Casimir bounds for spins 1/2 and 1 on a triangle with a dangling site on each vertex

Sites 1, 6 have spin s = 1; sites 2, 3, 4, 5 have spin s = 1/2. H = Σ J Sᵢ·Sⱼ over 6 bonds:
J = 2 on 1–2, 1–3
J = 1 on 1–4, 2–5, 3–6
J = −1 on 2–3
Bound E₀, the lowest of its 144 energies, by splitting H into solvable pieces.

Bounds are rounded outwards (lower ones down, upper ones up). Gaps, the slack and its shares come from the printed numbers.

If H is a sum of pieces, E₀ is at least the sum of their lowest eigenvalues. S(A) sums the spins on the sites A, so S(A)² = Σ s(s+1) + 2Σ Sᵢ·Sⱼ. Two such spins of sizes a and b, coupled to c (written a ⊗ b → c), have S(A)·S(B) = [c(c+1) − a(a+1) − b(b+1)]/2.

Minimizing each bond, E₀ ≥ −2×2×(1/2)×(1 + 1) − 2×(1/2)×(1 + 1) − (1/2)×(1/2) − (1/2)×(1/2 + 1) = −7. That would need S₁·S(2,3,4) = −3×1 = −3, below its minimum −2.5.

A star is a site with some of its neighbours. A linear program shares the couplings among stars:
  S₁·S(2,3,4) ≥ −1×(3/2 + 1) = −2.5
  S₂·S(1,5) ≥ −(1/2)×(3/2 + 1) = −1.25
  S₃·S(1,6) ≥ −(1/2)×(2 + 1) = −1.5
  −S₂·S₃ ≥ −(1/2)×(1/2) = −0.25
Pairs in several pieces get their full J: 2×1 = 2 on 1–2, 1–3. So E₀ ≥ −2.5 − 1.25 − 1.5 − 0.25 = −5.5. Triangles such as S(1,2,3)² gain nothing.

Any state's mean energy bounds E₀ from above. A collinear state with 2, 3, 4 down satisfies every bond and gives −2×1 − 2×0.5 − 2×0.25 = −3.5. In a coupled state Sᵢ acts as gᵢS(A) (projection theorem), with g = 1 at first. Joining A to B adds the energy K times the product S(A)·S(B), where K = Σ J gᵢgⱼ over the bonds between them:
  Align S(2,3,4) to 3/2: g = 1/3, inner bonds −1×0.25 = −0.25.
  Align S(5,6) to 3/2: g = 1/3 for s = 1/2 and 2/3 for s = 1.
  S₁ with S(2,3,4), 1 ⊗ 3/2 → 1/2: product (0.75 − 2 − 3.75)/2 = −2.5, K = 2×2×(1/3) + 1×(1/3) = 5/3, energy −25/6; g scales by (2 − 2.5)/0.75 = −2/3 and 5/3.
  S(1,2,3,4) with S(5,6), 1/2 ⊗ 3/2 → 1: product (2 − 0.75 − 3.75)/2 = −1.25, K = 1×(1/3)×(5/9) + 1×(5/9)×(2/3) = 5/9, energy −25/36.
So E₀ ≤ −0.25 − 25/6 − 25/36 = −46/9, with S = 1.

method | certified E₀ | relative gap to −5.2534
6 bonds | ≥ −7.0000 | 33%
+ 12 stars | ≥ −5.5000 | 4.7%
+ 1 triangle | ≥ −5.5000 | 4.7%
+ mixtures of S(A)², S(B)², S(A)·S(B) (<0.1 s) | ≥ −5.5000 | 4.7%
SDP, ⟨O†O⟩ ≥ 0 for O linear in the spins (15 moments, <0.1 s) | ≥ −8.8485 | 68%
SDP, O quadratic (81 moments, <0.1 s) | ≥ −5.2734 | 0.38%
collinear | ≤ −3.5000 | 33%
coupled | ≤ −5.1111 | 2.7%
diagonalization (blocks ≤ 13, <0.1 s) | −5.2535 to −5.2534 | 0

Uncertified ⟨Sᵢ·Sⱼ⟩ in the ground state (coupled state in brackets): −0.851 (−0.833) on 1–2, −0.791 (−0.833) on 1–3, −0.790 (−0.833) on 1–4, 0.234 (0.250) on 2–3, −0.325 (−0.231) on 2–5, −0.622 (−0.463) on 3–6. The last split's slack, −5.2534 + 5.5 = 0.2466, divides among its pieces by how far their means in that state (from unrounded correlations) exceed their minima:
piece | mean | minimum | share
S₃·S(1,6) | −1.412 | −1.5 | 36%
S₂·S(1,5) | −1.175 | −1.25 | 30%
S₁·S(2,3,4) | −2.431 | −2.5 | 28%
−S₂·S₃ | −0.234 | −0.25 | 6%

Diagonalization finds S = 1 for the ground state. It puts other total spins, led by 0, above −4.9607, so at least 0.2927 higher.